The 0–0 Franck–Condon factor for ⁹Be³⁵Cl⁻ → ⁹Be³⁵Cl

In the photodetachment of ⁹Be³⁵Cl⁻, each electronic state has a vibrational Hamiltonian H = −B d²/dρ² + V on ρ = r/rₑ > 0, where r is the bond length and z = 1 − 1/ρ. In cm⁻¹, for the reduced mass 7.1655 u, without rotation or electron spin:

⁹Be³⁵Cl⁻ (¹Σ⁺): rₑ = 1.97 Å, B = 0.6062, V = 118600z² − 194000z³ − 91000z⁴ − 33000z⁵ + 2200000z⁶, fitted to CCSD(T)/def2-TZVPPD energies from 1.70 to 2.47 Å.
⁹Be³⁵Cl (²Σ⁺): rₑ = 1.824 Å, B = 0.7071, V = 238700z² − 176000z³ − 143000z⁴ − 60000z⁵ + 2200000z⁶, fitted to CCSD(T)/def2-TZVPP energies from 1.56 to 2.27 Å.

Outside those ranges each V is only made to keep a single well. These rounded numbers define the problem. Use energy bounds to enclose q, the squared overlap in r of the two exact ground states. All claims are about this model, not about experiment.

Bounds, including any figure marked "at least", are rounded outwards (lower ones down, upper ones up), with Eckart's ε − L and α rounded up, and β − L down. Percentages, ratios and ⟨V⟩ (as ε less the kinetic energy) come from the printed numbers, but ε − L for several functions does not.

If a trial state has energy ε, and L ≤ E₀ and ε < β ≤ E₁, then Eckart's inequality limits its angle α from the ground state: sin²α ≤ (ε − L)/(β − L), in radians. A better L is Temple's, ε − σ²/(β − ε), where σ² is the energy variance. Kratzer's potential D(z − η)² supplies a first L, and β, through its levels D(1 − η)²(1 − g/n²), with g = D/B and n = v + ½ + √(g + ¼).

For ⁹Be³⁵Cl⁻, V ≥ 69390(z − 0.0008)² − 0.11 (g = 114470) gives L = 204.3, and V ≥ 70000(z − 0.003)² − 2 gives β = 608.3. The state ρ^439.23 exp(−437ρ) has kinetic energy 0.6062·437²/877.46 = 131.932 and ⟨V⟩ ≈ 134.177, so ε ≤ 266.109. Then sin²α ≤ 61.9/404.0, and α ≤ 0.403. Its energy variance is 336.2, so Temple's bound is L = 265.125, which gives sin²α ≤ 0.984/343.1 and α ≤ 0.0536. On a grid, uncertified, α = 0.012.

For ⁹Be³⁵Cl, V ≥ 189100(z − 0.00023)² − 0.05 (g = 267430) gives L = 365.0, and V ≥ 189000(z − 0.0006)² − 1 gives β = 1089.8. The state ρ^580.55 exp(−579ρ) has kinetic energy 0.7071·579²/1160.1 = 204.335 and ⟨V⟩ ≈ 205.372, so ε ≤ 409.707. Then sin²α ≤ 44.8/724.8, and α ≤ 0.252. Its energy variance is 119.2, so Temple's bound is L = 409.531, which gives sin²α ≤ 0.176/680.2 and α ≤ 0.0161. On a grid, uncertified, α = 0.0045.

In r the trial states decay as exp(−221.82741r) and exp(−317.43421r), and peak at 1.9801 and 1.8289 Å. With I(n, k) = Γ(n)/kⁿ their overlap is

I(1020.78, 539.26162)/√(I(879.46, 443.65482)·I(1162.1, 634.86842)) ≈ 0.45086 ≈ cos 1.10307.

Angles between states obey the triangle inequality, so with Temple's bounds the exact states are 1.10307 ± 0.0697 apart, and 0.15 ≤ q ≤ 0.27. The table's later rows mix in neighbouring powers of ρ, equally on both sides, and θ is the angle between the two trial states.

functions | L from | ε − L of ⁹Be³⁵Cl⁻ | α of ⁹Be³⁵Cl⁻ | ε − L of ⁹Be³⁵Cl | α of ⁹Be³⁵Cl | θ | q | width/0.20233 | time
1 | Kratzer | 61.9 | 0.403 | 44.8 | 0.252 | 1.1031 | [0.00, 0.82] | 405% | –
1 | Temple | 0.984 | 0.0536 | 0.176 | 0.0161 | 1.10307 | [0.15, 0.27] | 59% | 5 ms
3 | Temple | 0.969 | 0.0532 | 0.175 | 0.0161 | 1.10346 | [0.15, 0.27] | 59% | 10 ms
5 | Temple | 0.00205 | 0.00245 | 4.57×10⁻⁵ | 0.000260 | 1.104372 | [0.2000, 0.2045] | 2.2% | 10 ms
7 | Temple | 0.000131 | 0.000619 | 1.82×10⁻⁶ | 5.18×10⁻⁵ | 1.1043686 | [0.2016, 0.2028] | 0.59% | 20 ms
9 | Temple | 4.33×10⁻⁶ | 0.000113 | 7.40×10⁻⁹ | 3.30×10⁻⁶ | 1.1043672 | [0.20213, 0.20233] | 0.099% | 30 ms

Three functions gain almost nothing over one. From 1 to 9 functions the sum of Temple's two gaps shrinks 270000-fold, but that of the angles, which go as their square roots, only 600-fold. In the last row ⁹Be³⁵Cl⁻ contributes 97% of the total. Harmonic states exp(−a(r − rₑ)²/2), with a₁ = 113.973 and a₂ = 174.637 Å⁻² and centres 0.146 Å apart, would give q = [2√(a₁a₂)/(a₁ + a₂)]·exp(−0.146²a₁a₂/(a₁ + a₂)) ≈ 0.2248, too high by at least 0.022. In the Franck–Condon approximation, at least 79.7% of the transitions leave ⁹Be³⁵Cl vibrationally excited. The nine functions put the zero-point energies in [265.89926, 265.89927] and [409.65827, 409.65828], so it changes by an amount in [143.7590, 143.7591] cm⁻¹.

Gaps and ratios use the printed bounds unless stated. Intermediate decimals and uncertified values are each rounded from full precision.